Choosing N-representability conditions beyond P, Q and G: 6 electrons in 7 orbitals of the molecule N=[Si]=N with its N1–Si and Si–N3 bonds stretched to 4.05 Å

The molecule H₂N₂Si (SMILES N=[Si]=N, with its heavy atoms numbered from the left), with its N1–Si and Si–N3 bonds stretched from 1.60 to 4.05 Å. Bond lengths in Å: N3–H5 1.01. We keep 6 electrons in 7 localized RHF/cc-pVDZ orbitals, and freeze the other 24. Filled in the mean field: 1 = σ(N3–H5), 2 = p(N3), 3 = p(Si). Empty: 4 = pz(Si), 5 = p(N1), 6 = p′(N3), 7 = σ*(N3–H5).

H = Σ h_pq E_pq + ½ Σ (pq|rs)(E_pq E_rs − δ_qr E_ps), where E_pq = a_p†a_q + b_p†b_q, and a and b annihilate up and down electrons. Our bounds are for this finite model, defined by these rounded integrals, with h_pq = h_qp, (pq|rs) = (qp|rs) = (rs|pq) and all others zero. All energies are in millihartree.
h11 = −2988, h22 = −2452, h33 = −1085, h44 = −1074, h55 = −418, h66 = −2500, h77 = −1889, h12 = 2, h13 = 3, h14 = 2, h16 = −8, h17 = −320, h23 = 2, h24 = −11, h26 = 1, h35 = 28, h36 = −79, h37 = 10, h45 = −1, h46 = 1, h47 = −1, h56 = 1
(11|11) = 790, (11|22) = 573, (11|33) = 121, (11|44) = 117, (11|55) = 63, (11|66) = 585, (11|77) = 680, (22|22) = 669, (22|33) = 130, (22|44) = 126, (22|55) = 66, (22|66) = 626, (22|77) = 522, (33|33) = 347, (33|44) = 320, (33|55) = 134, (33|66) = 134, (33|77) = 119, (44|44) = 374, (44|55) = 129, (44|66) = 129, (44|77) = 115, (55|55) = 725, (55|66) = 66, (55|77) = 62, (66|66) = 725, (66|77) = 535, (77|77) = 651
(12|12) = 51, (16|16) = 48, (17|17) = 166, (26|26) = 35, (27|27) = 26, (34|34) = 20, (35|35) = 2, (36|36) = 2, (67|67) = 28
(11|13) = −1, (11|14) = −1, (11|17) = 56, (11|24) = 4, (11|35) = −3, (11|36) = 23, (11|37) = −4, (22|13) = −1, (22|14) = −1, (22|17) = 139, (22|24) = 5, (22|35) = −4, (22|36) = 25, (22|37) = −3, (22|56) = −1, (33|12) = −1, (33|16) = 4, (33|17) = 7, (33|24) = −1, (33|26) = −1, (33|35) = −13, (33|36) = −13, (33|37) = 3, (33|56) = 1, (44|12) = −1, (44|16) = 4, (44|17) = 7, (44|24) = −1, (44|26) = −1, (44|35) = −12, (44|36) = −12, (44|37) = 3, (44|56) = 1, (55|16) = 1, (55|17) = 2, (55|35) = 29, (55|36) = −4, (55|37) = 1, (55|56) = −1, (66|13) = −1, (66|14) = −1, (66|16) = 1, (66|17) = 153, (66|24) = 5, (66|35) = −4, (66|36) = 29, (66|37) = −3, (66|56) = −1, (77|13) = −1, (77|14) = −1, (77|17) = 17, (77|24) = 4, (77|35) = −3, (77|36) = 21, (77|37) = −3
(12|14) = 1, (12|27) = 29, (13|16) = 2, (13|17) = −1, (13|67) = 1, (16|37) = 1, (16|67) = 31, (17|24) = 1, (17|36) = 6, (23|26) = 2, (34|45) = −1, (34|46) = −1, (35|36) = 1, (37|67) = 1

How cheaply can we bound the energy E of the lowest singlet to within 1? The variational 2-RDM (two-electron reduced density matrix) lower bound, or bootstrap, is a semidefinite program. Its unknowns are the one- and two-body moments (expectation values), and it minimizes ⟨H⟩ under conditions that the true state meets. The moments that it finds, the minimizer, need not be those of any state. They can be taken real, and averaged over spin rotations. We start with the sum rules ⟨N⟩ = 6, ⟨E_pq N⟩ = 6⟨E_pq⟩ and ⟨S²⟩ = 0, and with ⟨O†O⟩ ≥ 0 for every O that removes two electrons (the P condition), adds two (Q) or moves one (G). At each step we try further conditions, going on to larger ones, up to a limit, if none gains much. We shortlist them by their results, and from that list keep the cheapest that meets the target, or else the cheapest that gains at least nine tenths as much as the best.

For orbital 1, say, α1 = a1†a1, β1 = b1†b1, α1′ = 1 − α1, n1 = E11, m1 = 2 − n1, S1 is its spin, and z1, s1 and d1 project on zero, single and double occupation. A configuration lists the number of electrons in each orbital. The upper bound comes from a truncated configuration-interaction (CI) trial state, here CI in the configurations 2111010, 2121000, 0111012 and 1111011, at −8217.07. Its main configurations, with their weights rounded down, are 2111010 97.7%, 2121000 0.81%, 0111012 0.78%, 1111011 0.65%. We build several such states with the help of full CI, which is affordable here, and pick one with a small error. Full CI also guides the search, by showing how much is left to gain. Numbers are computed in floating point unless they are called proved. Proved bounds are rounded outwards. Unproved energies and gains can be off by 1 in their last digit, as we round them so that they add up. Working uses the printed numbers, an expectation value given without working uses the unrounded moments, and a 0 may be a small number rounded.

Step 1. P, Q and G give −8221.13, which leaves a gap of 4.06. We show a few of the moments, rounded, in units of 10⁻⁴. We mostly pick ones that differ a lot from the trial state's, or that a test below depends on.
moment | meaning | trial state | minimizer
z1 | σ(N3–H5) empty | 78 | 120
m1n7 | holes in σ(N3–H5) times electrons in σ*(N3–H5) | 378 | 494
S1·S6 | spin correlation of σ(N3–H5) and p′(N3) | −4 | 16
S2·S4 | spin correlation of p(N3) and pz(Si) | −5025 | −4614
S3·S6 | spin correlation of p(Si) and p′(N3) | −4962 | −4537
E71 | an electron from σ(N3–H5) to σ*(N3–H5) | −273 | −281
E71² | a pair from σ(N3–H5) to σ*(N3–H5) | −1749 | −1921
Against the trial state, the minimizer changes the terms of H that move no electrons by +6.0. Among the others, it saves most on moving an electron from σ(N3–H5) to σ*(N3–H5) (−4.0), then a pair from σ(N3–H5) to σ*(N3–H5) (−2.9), then an electron from p(Si) to p′(N3) (−2.1).

Erdahl's T1 condition is ⟨O†O + OO†⟩ ≥ 0 for any sum O of products of three annihilators. The three-body terms cancel. T2 is like T1, but for products of a creator followed by two annihilators. The negative eigenvalues of the whole T1 matrix, over spin orbitals, add up to −3668 in those units, with most weight on products of the orbitals 344 (12%), 226 (12%), 266 (11%) and 334 (11%). Those of T2 add up to −22128, led by 4†26 (6%), 2†34 (6%), 3†26 (6%) and 6†34 (6%).

To find the numbered tests, we scan thousands of simple inequalities at the minimizer, and pick a few that it breaks, favouring short ones with a large estimated gain. For contrast, we sometimes add one that it meets.

(1) The spin of σ(N3–H5) can't pair fully with p(Si) and pz(Si) at once. They have spin j ≤ 1, and its product with a spin ½ is at least −(j + 1)/2. So S1·(S3 + S4) ≥ −s1.
⟨s1 + S1·S3 + S1·S4⟩ = 12 + (−27) + (−16) = −31, which is impossible. The trial state gives 11.3.

(2) X = α1′ + α6 − β7 takes integer values, so X(X − 1) ≥ 0.
⟨½X(X − 1)⟩ = ⟨β7 + α1′α6 − α1′β7 − α6β7⟩ = 126 + 58 − 123 − 70 = −9, which is impossible. The trial state gives 4.4.

Braces limit O to some orbitals. Three sets in braces give the orbitals for each of O's three factors. Doublet or quartet limits O to that spin. We can ask that a few orbitals have a positive reduced density matrix, with only the electron numbers and spins that the other orbitals can complete. Its higher moments are new unknowns, shared with any other condition on those orbitals. Occupation probabilities are only the diagonal of a density matrix: each pattern of up and down electrons on the orbitals gets a nonnegative probability.
A condition's cost is its number of Lagrange multipliers: one for an equation or inequality, and r(r + 1)/2 for each spin block with r rows, which makes 3724 for P, Q and G. Its least eigenvalue is that of its matrix at the current minimizer, in the moments' units, with a row for each distinct product of operators. Its gain is the rise in the bound when we add it and solve again. A density matrix has a row for each allowed state. Higher moments are chosen to make the least eigenvalue as large as possible, even where kept conditions share them.
To search for good orbitals for a type of condition, we estimate the gains of many choices, solve with up to three of the most promising, and list the best. Other candidates may just take the orbitals of a numbered test. In all we solve with 17 conditions, and list 8.
condition | cost | least eigenvalue | gain
occupation probabilities of {1,6,7} | 36 | −0.61 | 0.16
(1) for every choice of orbitals | 105 | – | 0.35
density matrix of {1,6,7} | 105 | −5.8 | 1.55
density matrix of {1,3,4} | 105 | −1.0 | 0.34
quartet T2 on {2,6,7}†{1,6,7}{2,6,7} | 171 | −32 | 0.73
(2) for every choice of orbitals | 210 | – | 0.29
quartet T1 on {1,2,3,4,6,7} | 210 | −18 | 0.09
quartet T2 on {1,3,4,7} | 300 | −33 | 1.22
We keep the density matrix of {1,6,7}, and the gap falls to 2.51.

Step 2.
moment | meaning | trial state | minimizer
S1·S2 | spin correlation of σ(N3–H5) and p(N3) | −2 | 16
S2·S3 | spin correlation of p(N3) and p(Si) | −4926 | −4408
S4·S6 | spin correlation of pz(Si) and p′(N3) | −4924 | −4400
E63 | an electron from p(Si) to p′(N3) | 1093 | 1085
E23E64 | electrons from p(Si) to p(N3) and from pz(Si) to p′(N3) | 0 | −3335

The negative eigenvalues of T1 add up to −3720, led by 344 (11%), 226 (10%), 334 (10%) and 266 (9%). Those of T2 add up to −21674, led by 4†26 (6%), 2†34 (6%), 3†26 (6%) and 6†34 (6%).

(3) This tests the amplitude for moving two electrons from p(Si) and pz(Si) to p(N3) and p′(N3) with the T1 operators u = a3a4b4, v = a2a4b6 and w = b2a4a6, writing (u,v) for ⟨u†v + vu†⟩.
(u,u) = ⟨α3α4β4 + α3′α4′β4′⟩ = ⟨1 − α3 − α4 − β4 + α3α4 + α3β4 + α4β4⟩ = 10000 − 5038 − 4994 − 4994 + 3342 + 1696 + 1 = 13
(v,v) = ⟨α2α4β6 + α2′α4′β6′⟩ = ⟨1 − α2 − α4 − β6 + α2α4 + α2β6 + α4β6⟩ = 10000 − 5004 − 4994 − 4963 + 647 + 1660 + 3941 = 1287
(w,w) = ⟨β2α4α6 + β2′α4′α6′⟩ = ⟨1 − β2 − α4 − α6 + β2α4 + β2α6 + α4α6⟩ = 10000 − 5004 − 4994 − 4963 + 4345 + 1660 + 1008 = 2052
(u,v) = ⟨a2†b6†b4a3⟩ = −562
(u,w) = ⟨−a6†b2†b4a3⟩ = −544
(v,w) = ⟨−a2†b6†b2a6⟩ = 1649
For O = 4u + 2v − w, (O,O) = 16(13) + 4(1287) + 2052 + 16(−562) − 8(−544) − 4(1649) = −3828, which is impossible. The trial state gives 1654.

(4) The spin of p(N3) can couple to σ(N3–H5) only while that holds one electron, and S1·S2 is −¾ in a singlet and ¼ in a triplet. So S1·S2 ≤ ¼ s1.
⟨¼ s1 − S1·S2⟩ = ¼(48) − 16 = −4, which is impossible. The trial state gives 18.8.

T2′ extends T2 by letting each of its two squares add its own single annihilators, on any of the same orbitals, to O.
We solve with 14 conditions, and list 8.
condition | cost | least eigenvalue | gain
occupation probabilities of {3,4,6} | 36 | −0.18 | 0.00
(4) for every choice of orbitals | 42 | – | 0.02
T2′ on {2,3,6}†{4}{4,6} | 159 | −221 | 0.29
T1 on {3,6}{2,3,4}{2,4,6} | 181 | −282 | 0.42
quartet T1 on {1,2,3,4,6,7} | 210 | −28 | 0.06
T1 on {2,3,4,6} | 220 | −283 | 0.42
quartet T2 on {2,3,4,6} | 300 | −282 | 0.41
density matrices of {1,2,7}, {2,3,6} and {3,4,6} | 315 | −11 | 0.90
We keep the density matrices of {1,2,7}, {2,3,6} and {3,4,6}, and the gap falls to 1.61.

Step 3.
moment | meaning | trial state | minimizer
d7 | σ*(N3–H5) doubly occupied | 78 | 88
s3 | p(Si) singly occupied | 9919 | 9851
s4 | pz(Si) singly occupied | 10000 | 9957
E63 | an electron from p(Si) to p′(N3) | 1093 | 976
E23E64 | electrons from p(Si) to p(N3) and from pz(Si) to p′(N3) | 0 | −4335

The negative eigenvalues of T1 add up to −3520, led by 344 (17%), 226 (17%), 334 (16%) and 266 (16%). Those of T2 add up to −21535, led by 6†34 (8%), 2†34 (8%), 4†26 (8%) and 3†26 (8%).

(5) Let T = S5 + S6 + S7, the spin of p(N1), p′(N3) and σ*(N3–H5), and X = s6 − s5 − s7. If just 6 is singly occupied, X = 1 and a spin is left over, so T² ≥ ¾. Otherwise X ≤ 0. So T² ≥ ¾X.
⟨T² − ¾X⟩ = ⟨(3/2) s5 + (3/2) s7 + 2 S5·S6 + 2 S5·S7 + 2 S6·S7⟩ = (3/2)(2) + (3/2)(50) + 2(−1) + 2(0) + 2(−35) = 6, so it holds. The trial state gives 41.

(6) W = 3 S6·S7 + 2 S2·S7 vanishes unless σ*(N3–H5) has an unpaired electron. If only orbital 6 has one too, W ≥ −9/4, and if only 2 has, W ≥ −3/2. If both have, W is 5/4 in the quartet and −5/4 ± ½√7 in the doublets. So, rounding down, W ≥ −(21/8) s7.
⟨(21/8) s7 + 3 S6·S7 + 2 S2·S7⟩ = (21/8)(50) + 3(−35) + 2(−34) ≈ −42, which is impossible. The trial state gives 35. Mixing in 42/77 ≈ 55% of the trial state would repair it, so alone it can close at most that much of the gap.

(7) This tests the amplitude for moving two electrons from p(Si) and pz(Si) to p(N3) and p′(N3) with the T1 operators u = a3a4b4, v = a2b2a3 and w = a2b4a6.
(u,u) = ⟨α3α4β4 + α3′α4′β4′⟩ = ⟨1 − α3 − α4 − β4 + α3α4 + α3β4 + α4β4⟩ = 1
(v,v) = ⟨α2β2α3 + α2′β2′α3′⟩ = ⟨1 − α2 − β2 − α3 + α2β2 + α2α3 + β2α3⟩ = 4
(w,w) = ⟨α2β4α6 + α2′β4′α6′⟩ = ⟨1 − α2 − β4 − α6 + α2β4 + α2α6 + β4α6⟩ = 6627
(u,v) = ⟨a4†b4†b2a2⟩ = 1
(u,w) = ⟨−a2†a6†a4a3⟩ = 1442
(v,w) = ⟨a6†b4†b2a3⟩ = 120
For O = 7u + v − w, (O,O) = 49(1) + 4 + 6627 + 14(1) − 14(1442) − 2(120) = −13734, which is impossible. The trial state gives 6643.

We solve with 14 conditions, and list 8.
condition | cost | least eigenvalue | gain
(6) alone | 1 | – | 0.10
(7) with any coefficients | 6 | −300 | 0.25
quartet T2 on {2,4}†{2,4,6}{3,4,6} | 78 | −303 | 0.26
density matrix of {2,4,6} | 105 | −12 | 0.21
quartet T1 on {1,2,3,4,6,7} | 210 | −19 | 0.02
T1 on {2,3,4,6} | 220 | −316 | 0.30
quartet T2 on {2,3,4,6} | 300 | −315 | 0.28
density matrices of {1,3,7}, {1,4,7} and {2,4,6} | 315 | −12 | 0.70
We keep the density matrices of {1,3,7}, {1,4,7} and {2,4,6}, and the gap falls to 0.91.

These three additions cost 735, and meet the target. Leaving out each addition in turn would lose 0.90, 1.19 and 0.70. For comparison, P, Q and G would leave 0.77 with all of T1 at a cost of 6958, or 0.70 with all of T2′ at a cost of 74781.

For the conditions that we kept, the Lagrange multipliers write H as a constant plus terms with nonnegative expectation values (a sum-of-squares certificate, too long to print). Rounding them and the trial state, checking in exact arithmetic and rounding the result outwards proves −8217.99 ≤ E ≤ −8217.07.
Evaluating the certificate in the trial state shows where the remaining gap is, rounded so as to add up: 0.07 in P, 0.09 in Q, 0.58 in G, 0.01 in the density matrix of {1,6,7}, 0.08 in the density matrices of {1,2,7}, {2,3,6} and {3,4,6} and 0.08 in the density matrices of {1,3,7}, {1,4,7} and {2,4,6}. Full CI gives −8217.74, so 0.67 of the gap is the trial state's own error.